Bazley's bounds for two electrons on a sphere, with truncated Coulomb repulsion

Two electrons on the surface of a sphere in ℝ³ have H = −½(∇₁² + ∇₂²) + V, with V = 2/(1 + r) along the chord r, for unit radius. E is the lowest level of symmetry ¹D°, whose states are functions of r times (x₁y₂ − x₂y₁)(z₁ − z₂) + (x₁z₂ − x₂z₁)(y₁ − y₂).

Bounds are rounded outwards (lower ones down, upper ones up). Gaps come from the printed numbers.

Write the state as f(r) times the free state with orbital momenta 1 and 2. On f, H = 4 + K + V, and means ⟨…⟩ have the weight r⁵(4 − r²) on [0, 2]. Here Krᵏ = ¼k(k + 8) rᵏ − k(k + 4) rᵏ⁻², so Kr² = −12 + 5r² and Kr⁴ = −32r² + 12r⁴. ⟨Krᵏ⟩ = 0 and ⟨r⟩ = 32/21 give ⟨r²⟩ = 12/5, ⟨r³⟩ = 128/33, ⟨r⁴⟩ = 32/5, ⟨r⁵⟩ = 1536/143, ⟨r⁶⟩ = 128/7, ⟨r⁷⟩ = 2048/65, ⟨r⁸⟩ = 384/7 and ⟨r⁹⟩ = 8192/85.

K has eigenfunctions f₀ = 1, f₁ = 1 − (5/12)r² and f₂ = 1 − r² + (7/32)r⁴, at 0, 5 and 12, and ⟨f₁²⟩ = ⟨1 − (5/6)r² + (25/144)r⁴⟩ = 1 − 2 + 10/9 = 1/9 and ⟨f₂²⟩ = ⟨1 − 2r² + (23/16)r⁴ − (7/16)r⁶ + (49/1024)r⁸⟩ = 1 − 24/5 + 46/5 − 8 + 21/8 = 1/40. If P projects on the first n, Schwarz's inequality gives Bazley's V ≥ P(PV⁻¹P)⁻¹P. K plus this smaller operator is an n × n matrix with all other levels untouched, so its levels are lower bounds. V⁻¹ = (1 + r)/2 needs
⟨f₀|1 + r|f₀⟩ = ⟨1 + r⟩ = 1 + 32/21 = 53/21
⟨f₀|1 + r|f₁⟩ = ⟨1 + r − (5/12)r² − (5/12)r³⟩ = 1 + 32/21 − 1 − 160/99 = −64/693
⟨f₁|1 + r|f₁⟩ = ⟨1 + r − (5/6)r² − (5/6)r³ + (25/144)r⁴ + (25/144)r⁵⟩ = 73/273
⟨f₀|1 + r|f₂⟩ = ⟨1 + r − r² − r³ + (7/32)r⁴ + (7/32)r⁵⟩ = −16/3003
⟨f₁|1 + r|f₂⟩ = ⟨1 + r − (17/12)r² − (17/12)r³ + (61/96)r⁴ + (61/96)r⁵ − (35/384)r⁶ − (35/384)r⁷⟩ = −160/9009
⟨f₂|1 + r|f₂⟩ = ⟨1 + r − 2r² − 2r³ + (23/16)r⁴ + (23/16)r⁵ − (7/16)r⁶ − (7/16)r⁷ + (49/1024)r⁸ + (49/1024)r⁹⟩ = 40121/680680.
Normalized, V⁻¹ ≈ [[1.262, −0.1385, −0.01685], [−0.1385, 1.203, −0.1685], [−0.01685, −0.1685, 1.179]], which is inverted before rounding.
n = 1 gives the level 2/(53/21) ≈ 0.792 < 5, so E − 4 ≥ 0.792.
For n = 2, inverting and adding K gives [[0.8026, 0.0924], [0.0924, 5.8417]], with lowest eigenvalue 3.32215 − √(2.51955² + 0.0924²) ≈ 0.801 < 12, so E − 4 ≥ 0.800.
For n = 3, inverting and adding K gives [[0.803, 0.096, 0.025], [0.096, 5.859, 0.124], [0.025, 0.124, 12.866]], with lowest eigenvalue 0.801 < 21, so E − 4 ≥ 0.801.

Rayleigh–Ritz in the same functions gives upper bounds. Here are the bounds on E − 4, with gaps relative to V's shift of this level, about 0.802.
n | lower | upper | gap
1 | 0.792 | 0.804 | 1.5%
2 | 0.80090 | 0.80162 | 0.090%
4 | 0.801541 | 0.801564 | 0.0029%
8 | 0.80156280 | 0.80156314 | 4.2×10⁻⁵%
16 | 0.8015631332 | 0.8015631358 | 3.2×10⁻⁷%
Altogether 4.8015631332 ≤ E ≤ 4.8015631358.